Boundary terms in a cluster bound for the Hubbard model on the dice lattice at n = 1/2

Spin-½ electrons move on an infinite two-dimensional lattice with sites A, B and C in each cell. Each cell's bonds, with the far end's cell offset in brackets, are A–B, B–A(1,0), C–A(1,0), B–A(0,1), C–A(0,1), C–A(1,1). Coordination numbers are 6 for A, and 3 for B and C.

  H = −Σ_bonds t T_ij + Σ_sites U d_i,

with T_ij = Σ_σ (c†_iσ c_jσ + h.c.), n_i = n_i↑ + n_i↓ and d_i = n_i↑ n_i↓. Here t = 1 and U = 2. There are n = 1/2 electrons per site, or 3/2 per cell, and e is the ground-state energy per site.

Take the cluster B00 C00 A01 B01 A10, with sites numbered 1 to 5 in that order. Sites are named by position, so B10 is site B of cell (1,0). Which equalities between the means of equivalent operators raise its lower bound on e most, once the weights of H's own terms are optimized?

Bounds are rounded outwards (lower ones down, upper ones up). Gaps and percentages come from the printed numbers.

Averaging a ground state over the lattice's symmetries keeps its energy and gives equivalent terms equal means. The equivalent sites are B ~ C. So if a cluster operator h has the same total coefficient, for each type of term, as one cell of H − μ Σ n_i, then 3e − 1.5μ = ⟨h⟩, which is at least the lowest level λ of h over all sectors of particle number and Sᶻ. Each bound has its own best μ, and a cluster's means refer to a mixture of the lowest states of h with the right density. The cluster has the bonds 13 15 23 25 34. Equal weights give
  h = −1.2(T_13 + T_15 + T_23 + T_25 + T_34) + (d_3 + d_5) + (4/3)(d_1 + d_2 + d_4) − μ[0.5(n_3 + n_5) + (2/3)(n_1 + n_2 + n_4)],
and e ≥ −1.7538 at μ ≈ −1.08. The largest sector has 100 states. Some of the means that should agree are (uncertified)
  d_3 0.112, d_5 0.063;
  d_1 0.035, d_2 0.035, d_4 0.013;
  T_13 0.929, T_15 0.932, T_23 0.929, T_25 0.932, T_34 0.898;
  n_3 0.726, n_5 0.590;
  n_1 0.441, n_2 0.441, n_4 0.382.
The optimized weights, at μ = −1.14, round to
  h = −2.74(T_13 + T_23)/2 − 2.01(T_15 + T_25)/2 − 1.25 T_34 + 1.63 d_3 + 0.37 d_5 + 3.93(d_1 + d_2)/2 + 0.07 d_4 + 0.87 n_3 + 0.27 n_5 + 1.56(n_1 + n_2)/2 + 0.72 n_4.
With 0, 1, 2, … electrons the lowest levels are about 0.00, −1.89, −3.496, −3.498, −3.40, −2.26, −0.75, 0.97, 3.29, 7.85, 12.84. The proved minimum gives e ≥ [−3.4976 − 1.14 × 1.5]/3 ≥ −1.7359. A separate certificate, not shown, has less rounded coefficients, and its own minimum over all particle numbers gives −1.7356.

Upper bounds come from trial states. Uncorrelated sites, filled at random so as to minimize just the on-site terms, have energy 0. A Hartree–Fock state with no appreciable local spins and about equal densities on equivalent sites gives e ≤ −1.1772. Separate strips holding 5/6 of the bonds, in matrix-product states of bond dimension 50, give e ≤ −1.0628. A gap is the distance from a lower bound to −1.1772, relative to the energy 1.1772 gained over the uncorrelated sites.

If operators F and G are equivalent in the lattice, a multiple of F − G may be added to h, and the best one forces ⟨F⟩ = ⟨G⟩. We write S_i for the spin at i, Y_ij = Σ_σ (c†_iσ c_jσ + h.c.)(n_i,−σ − n_j,−σ)², S_ij = ½ c†_i σ c_j + h.c. (σ being the Pauli matrices) and R_kij = c†_k↑ c†_k↓ (c_i↓ c_j↑ + c_j↓ c_i↑) + h.c. For the five types of operator whose means disagree most, among simple ones on up to three orbitals, imposing just the most violated relation gives
  T_12 − T_24, with mean 0.376: e ≥ −1.6694;
  n_3 T_12 − n_3 T_24, with mean 0.259: e ≥ −1.6865;
  n_4 T_12 − n_1 T_24, with mean 0.187: e ≥ −1.6963;
  Y_12 − Y_24, with mean 0.154: e ≥ −1.7025;
  S_2·S_34 − S_2·S_13, with mean 0.082: e ≥ −1.7126.
Each step below makes such trials and keeps the best, reoptimizing all coefficients. An arrow is a translation, and ~ another symmetry.
step | F | G | their sites | ⟨F⟩, ⟨G⟩ before | both after | lower bound | its rise as a share of the starting gap
1 | T_12 | T_24 | B00 C00 ~ C00 B01 | 0.814, 0.438 | 0.614 | −1.6694 | 12%
2 | R_512 | R_324 | A10 B00 C00 ~ A01 C00 B01 | 0.204, 0.178 | 0.189 | −1.6683 | 0.2%
3 | R_423 | R_213 | B01 C00 A01 ~ C00 B00 A01 | 0.131, 0.108 | 0.118 | −1.6673 | 0.2%
4 | R_523 | R_325 | A10 C00 A01 ~ A01 C00 A10 | 0.179, 0.162 | 0.170 | −1.6670 | 0.1%
5 | n_1 n_3 | n_1 n_5 | B00 A01 ~ B00 A10 | 0.180, 0.169 | 0.180 | −1.6669 | 0.02%

Optimizing the weights of H's terms imposes 10 relations and gives −1.7356. Whole families, with P_ij = c†_i↑ c†_i↓ c_j↓ c_j↑ + h.c. and X_ij = Σ_σ (c†_iσ c_jσ + h.c.) n_i,−σ, add to that:
family | more relations | lower bound | share of that gap closed
+ T_ij | 1 | −1.6694 | 12%
+ n_k T_ij | 13 | −1.6778 | 10%
+ S_k·S_ij | 13 | −1.6906 | 8.1%
+ R_kij | 13 | −1.6926 | 7.7%
+ Y_ij | 5 | −1.6986 | 6.6%
+ X_ij | 13 | −1.6995 | 6.5%
+ n_k S_i·S_j | 13 | −1.7086 | 4.8%
+ S_i·S_j | 5 | −1.7090 | 4.8%
+ d_k T_ij | 13 | −1.7096 | 4.7%
+ P_ij | 5 | −1.7104 | 4.5%
+ n_i d_j | 13 | −1.7269 | 1.6%
+ n_i n_j | 5 | −1.7276 | 1.4%
+ n_k n_i n_j | 3 | −1.7325 | 0.6%
+ the families on up to two orbitals together | 52 | −1.6658 | 13%
+ the families on up to three orbitals together | 133 | −1.6654 | 13%
The first eight families' largest mismatches at the optimized weights are T_12 0.814 against T_24 0.438; n_3 T_12 0.358 against n_3 T_24 0.099; S_2·S_34 −0.083 against S_1·S_23 −0.165; R_123 0.158 against R_234 0.083; Y_12 0.302 against Y_24 0.148; X_12 0.151 against X_24 0.075; n_1 S_2·S_4 0.000 against n_4 S_1·S_2 −0.023; S_2·S_4 −0.018 against S_1·S_2 −0.079.
The families d_i d_j and d_k S_i·S_j, with 18 relations in all, gain next to nothing alone and have no row. The last row took 4 s from a warm start, and the five chosen relations reach 98% of its gain over their starting point.

The gap 0.4882 of the best bound splits among the terms of H by the difference of their uncertified means:
term | coefficient per site | mean in the bound | in the best trial state | part of the gap
d_i on A | 2/3 | 0.0775 | 0.1232 | 0.0305
d_i on B and C | 4/3 | 0.0312 | 0.0398 | 0.0115
T_ij | −2 | 0.8793 | 0.6562 | 0.4462

Result: −1.6654 ≤ e ≤ −1.1772, a gap of 41%. The lower bound comes from adding the families on up to three orbitals together, by a separate certificate that is not shown.